Rydberg blockade on a king's graph with vacancies (10 atoms), at detuning Δ = 3

10 atoms sit on a square grid of spacing 1 (dots are empty):
  1  2  .  3
  4  5  6  7
  8  9  . 10
A radius of 1.6 blockades 19 pairs: 1–2, 1–4, 1–5, 2–4, 2–5, 2–6, 3–6, 3–7, 4–5, 4–8, 4–9, 5–6, 5–8, 5–9, 6–7, 6–9, 6–10, 7–10, 8–9. No such pair may be doubly excited. In units of half the Rabi frequency, H = −Σ σˣᵢ − Δk on the allowed configurations, where k counts excited atoms and Δ = 3. Bound the lowest energy E₀.

Bounds, including those on Hψ/ψ, ⟨k⟩ and the cliques' levels, are rounded outwards (lower ones down, upper ones up). Widths come from the printed bounds.

Keeping the blockade only inside the cliques {1,2}, {3,6,7}, {4,5,8,9}, {10} enlarges the space, which can only lower the energy. Each clique is then a superatom whose drive grows as √size, with lowest level −(3 + √(9 + 4×4))/2 = −4, −(3 + √(9 + 4×3))/2 > −3.792, −(3 + √(9 + 4×2))/2 > −3.562 and −(3 + √(9 + 4×1))/2 > −3.303, so E₀ ≥ −4 − 3.792 − 3.562 − 3.303 = −14.657.

Off-diagonal elements are ≤ 0, so E₀ ≥ min Hψ/ψ for any ψ > 0 (Barta). The N(k) configurations with k excitations leave at most F(k) atoms free to be excited. Take ψ = 1.26ᵏ. Then Hψ/ψ (last column) is lowest for an excited set that leaves the most free:
k | N | such a set | its free atoms | F | −k/1.26 − 3k − 1.26F ≥
0 | 1 | {} | {1…10} | 10 | −12.6
1 | 10 | {3} | {1,2,4,5,8,9,10} | 7 | −12.62
2 | 26 | {3,10} | {1,2,4,5,8,9} | 6 | −15.15
3 | 19 | {1,3,10} | {8,9} | 2 | −13.91
4 | 4 | {1,3,8,10} | {} | 0 | −15.18
So this ψ gives E₀ ≥ −15.18. From above, ψ = 3.4ᵏ weights the rows by N×11.56ᵏ ≈ 1, 116, 3474, 29,351, 71,432. The unrounded weights give ⟨k⟩ ≥ 3.6488, so E₀ ≤ −(3 + 2/3.4)⟨k⟩ ≤ −13.09.

Now let ψ be any function of k. Barta gives E₀ ≥ −14.58 if every ratio r(k) = ψ(k+1)/ψ(k) has F(k)r(k) ≤ 14.58 − 3k − k/r(k−1). Rounding each down:
  r(0) = 14.58/10 → 1.458
  r(1) = (14.58 − 3 − 1/1.458)/7 → 1.556
  r(2) = (14.58 − 6 − 2/1.556)/6 → 1.215
  r(3) = (14.58 − 9 − 3/1.215)/2 → 1.555
and finally 14.58 − 12 − 4/1.555 ≈ 0.0077 ≥ 0. This is a tridiagonal eigenproblem with squared off-diagonals (k+1)F(k) = 10, 14, 18, 8. Rayleigh's upper bound replaces F(k) by its mean (k+1)N(k+1)/N(k), giving 10, 2²×26/10 ≈ 10.4, 3²×19/26 ≈ 6.58, 4²×4/19 ≈ 3.37.

Or each excited atom brings its own factor:
atoms | neighbours | factor | true occupation ≈
3, 10 | 3: {6,7} | 3.05 | 0.91
1, 8 | 1: {2,4,5} | 1.68 | 0.43
7 | 7: {3,6,10} | 0.27 | 0.001
2, 9 | 2: {1,4,5,6} | 1.68 | 0.43
4 | 4: {1,2,5,8,9} | 0.24 | 0.001
5 | 5: {1,2,4,6,8,9} | 0.24 | 0.001
6 | 6: {2,3,5,7,9,10} | 0.27 | 0.0001
Of the 60 configurations, none is worse than the first of these three:
  {7} excited, {1,2,4,5,8,9} free: −3 − 1/0.27 − 4×1.68 − 2×0.24 ≥ −13.904
  {2,7,9} excited, none free: −9 − 2/1.68 − 1/0.27 ≥ −13.895
  {2,7,8} excited, none free: −9 − 2/1.68 − 1/0.27 ≥ −13.895
So E₀ ≥ −13.904, against −15.18 with one factor.

Barta's and Rayleigh's bounds, each optimized separately, with parameters counted after symmetry and widths relative to the 1.74097 that driving provably gains below −12:
  ψ(k), from the two tridiagonal eigenvalues (4 parameters): [−14.5755, −13.1154], 84%
  a factor per excited atom (7 parameters): [−13.8464, −13.7403], 6.1%
  × a function of k (10 parameters): [−13.7681, −13.7405], 1.6%
  × a factor per free atom (15 parameters): [−13.7425, −13.7409], 0.092%
  × pair factors at distance 2 in the blockade graph (22 parameters): [−13.74159, −13.74096], 0.036%
  eigenvector (all 60 configurations): [−13.74098, −13.74097]

Eigenvectors also give E₀ ≥ −12.8616 at Δ = 2.75 and −14.634 at 3.25. By concavity in Δ, the ground state's ⟨k⟩ lies between 4(13.74097 − 12.8616) = 3.51748 and 4(14.634 − 13.74097) = 3.57212. So a measurement finds one of the 4 maximum independent sets with probability ≥ ⟨k⟩ − 3 ≥ 0.51748 (numerically 0.62).